Completing the square for a quadratic-plus-sextic potential in three dimensions

(a) A particle in three dimensions has H = −∇² + V with V = r⁶ + r²/4 (ħ²/2m = 1). E₀ is its lowest energy. Bound E₀ from below by factorizing H, and from above by a trial state.
(b) As in (a), with V = r⁶ + r².

Bounds are rounded outwards (lower ones down, upper ones up). Gaps, and the percentages by which bounds miss, come from the rounded numbers as printed.

(a) The ground state has no node, so work among radial states. Here ∇²ψ = ψ″ + 2ψ′/r, with weight r².

For real W(r), integrating ‖ψ′ + Wψ‖² by parts gives H = A†A + U, with A = d/dr + W and U = V + div W − W², where div W = W′ + 2W/r (it is enough to treat ψ that vanish near r = 0). As A†A ≥ 0, E₀ ≥ inf U, and a number lies under U if the difference can be written with no negative term.

With W = ar, U = r⁶ + (1/4 − a²)r² + 3a, and inf U is largest near a = 1.65. For W = 3r/2,
  div W = 9/2 and W² = 9r²/4
  U = r⁶ − 2r² + 9/2
  U − 27/8 = r⁶ − 2r² + 9/8 = r²(r² − 1)² + 2(r² − 3/4)² ≥ 0
so E₀ ≥ 27/8 = 3.375.

With W = br³ + ar, U = (1 − b²)r⁶ − 2abr⁴ + (−a² + 5b + 1/4)r² + 3a, and inf U is largest near a = 1.45 and b = 0.561. For W = 11r³/20 + 29r/20,
  div W = 11r²/4 + 87/20 and W² = 121r⁶/400 + 319r⁴/200 + 841r²/400
  U = 279r⁶/400 − 319r⁴/200 + 359r²/400 + 87/20
  U − 108/25 = (279/400)r²(r² − 7/6)² + (13/400)(r² − 83/104)² + 619/66560 ≥ 0
so E₀ ≥ 108/25 = 4.32.

Upper bound. The mean energy of any trial state is at least E₀. The state ψ = e^(−ar²/2) has ⟨rⁿ⁺²⟩/⟨rⁿ⟩ = (n + 3)/(2a), and kinetic energy 3a/2. So ⟨H⟩ = 3a/2 + 105/(8a³) + 3/(8a), which has a minimum near a = 2.29, and a = 5/2 gives E₀ ≤ 15/4 + 21/25 + 3/20 = 237/50 = 4.74.

A more flexible state does better. Take ψ = (1 + 4r²/3)φ with φ = e^(−7r²/4), so that ψ′/φ = −14r³/3 − 5r/6. Averaging over the normalized φ², ⟨rⁿ⁺²⟩/⟨rⁿ⟩ = (n + 3)/7, so ⟨r²⟩ = 3/7, ⟨r⁴⟩ = 15/49, ⟨r⁶⟩ = 15/49, ⟨r⁸⟩ = 135/343 and ⟨r¹⁰⟩ = 1485/2401. Then
  norm = ⟨16r⁴/9 + 8r²/3 + 1⟩ = 80/147 + 8/7 + 1 = 395/147
  kinetic = ⟨196r⁶/9 + 70r⁴/9 + 25r²/36⟩ = 20/3 + 50/21 + 25/84 = 785/84
  potential = ⟨16r¹⁰/9 + 8r⁸/3 + 13r⁶/9 + 2r⁴/3 + r²/4⟩ = 2640/2401 + 360/343 + 65/147 + 10/49 + 3/28 = 83627/28812
and E₀ ≤ (785/84 + 83627/28812)/(395/147) < 4.559.

So 4.320 ≤ E₀ ≤ 4.559, a gap of 5.3% of the zero-point energy. Numerically (uncertified) E₀ ≈ 4.5166. On the same scale the lower bounds 3.375 and 4.320 miss it by 25% and 4.4%, and the upper bounds 4.740 and 4.559 by 4.9% and 0.94%. In the numerical state, and for the last W, ⟨A†A⟩ makes up 6% of E₀ − 108/25 and ⟨U − 108/25⟩ the other 94%.

(b) With W = ar, U = r⁶ + (1 − a²)r² + 3a, and inf U is largest near a = 1.77. For W = 2r,
  div W = 6 and W² = 4r²
  U = r⁶ − 3r² + 6
  U − 4 = r⁶ − 3r² + 2 = (r² − 1)²(r² + 2) ≥ 0
so E₀ ≥ 4.

With W = br³ + ar, U = (1 − b²)r⁶ − 2abr⁴ + (−a² + 5b + 1)r² + 3a, and inf U is largest near a = 1.62 and b = 0.515. For W = r³/2 + 13r/8,
  div W = 5r²/2 + 39/8 and W² = r⁶/4 + 13r⁴/8 + 169r²/64
  U = 3r⁶/4 − 13r⁴/8 + 55r²/64 + 39/8
  U − 97/20 = 3r⁶/4 − 13r⁴/8 + 55r²/64 + 1/40 = (3/4)r²(r² − 11/10)² + (1/40)(r² − 1)² + 3r²/1600 ≥ 0
so E₀ ≥ 97/20 = 4.85.

Upper bound. The state ψ = e^(−ar²/2) has ⟨rⁿ⁺²⟩/⟨rⁿ⟩ = (n + 3)/(2a), and kinetic energy 3a/2. So ⟨H⟩ = 3a/2 + 105/(8a³) + 3/(2a), which has a minimum near a = 2.38, and a = 5/2 gives E₀ ≤ 15/4 + 21/25 + 3/5 = 519/100 = 5.19.

A more flexible state does better. Take ψ = (1 + 7r²/6)φ with φ = e^(−7r²/4), so that ψ′/φ = −49r³/12 − 7r/6. Averaging over the normalized φ², ⟨rⁿ⁺²⟩/⟨rⁿ⟩ = (n + 3)/7, so ⟨r²⟩ = 3/7, ⟨r⁴⟩ = 15/49, ⟨r⁶⟩ = 15/49, ⟨r⁸⟩ = 135/343 and ⟨r¹⁰⟩ = 1485/2401. Then
  norm = ⟨49r⁴/36 + 7r²/3 + 1⟩ = 5/12 + 1 + 1 = 29/12
  kinetic = ⟨2401r⁶/144 + 343r⁴/36 + 49r²/36⟩ = 245/48 + 35/12 + 7/12 = 413/48
  potential = ⟨49r¹⁰/36 + 7r⁸/3 + 85r⁶/36 + 7r⁴/3 + r²⟩ = 165/196 + 45/49 + 425/588 + 5/7 + 3/7 = 533/147
and E₀ ≤ (413/48 + 533/147)/(29/12) = 28765/5684 < 5.061.

So 4.850 ≤ E₀ ≤ 5.061, a gap of 4.2% of the zero-point energy. Numerically (uncertified) E₀ ≈ 5.0334. On the same scale the lower bounds 4.000 and 4.850 miss it by 21% and 3.6%, and the upper bounds 5.190 and 5.061 by 3.1% and 0.55%. In the numerical state, and for the last W, ⟨A†A⟩ makes up 6% of E₀ − 97/20 and ⟨U − 97/20⟩ the other 94%.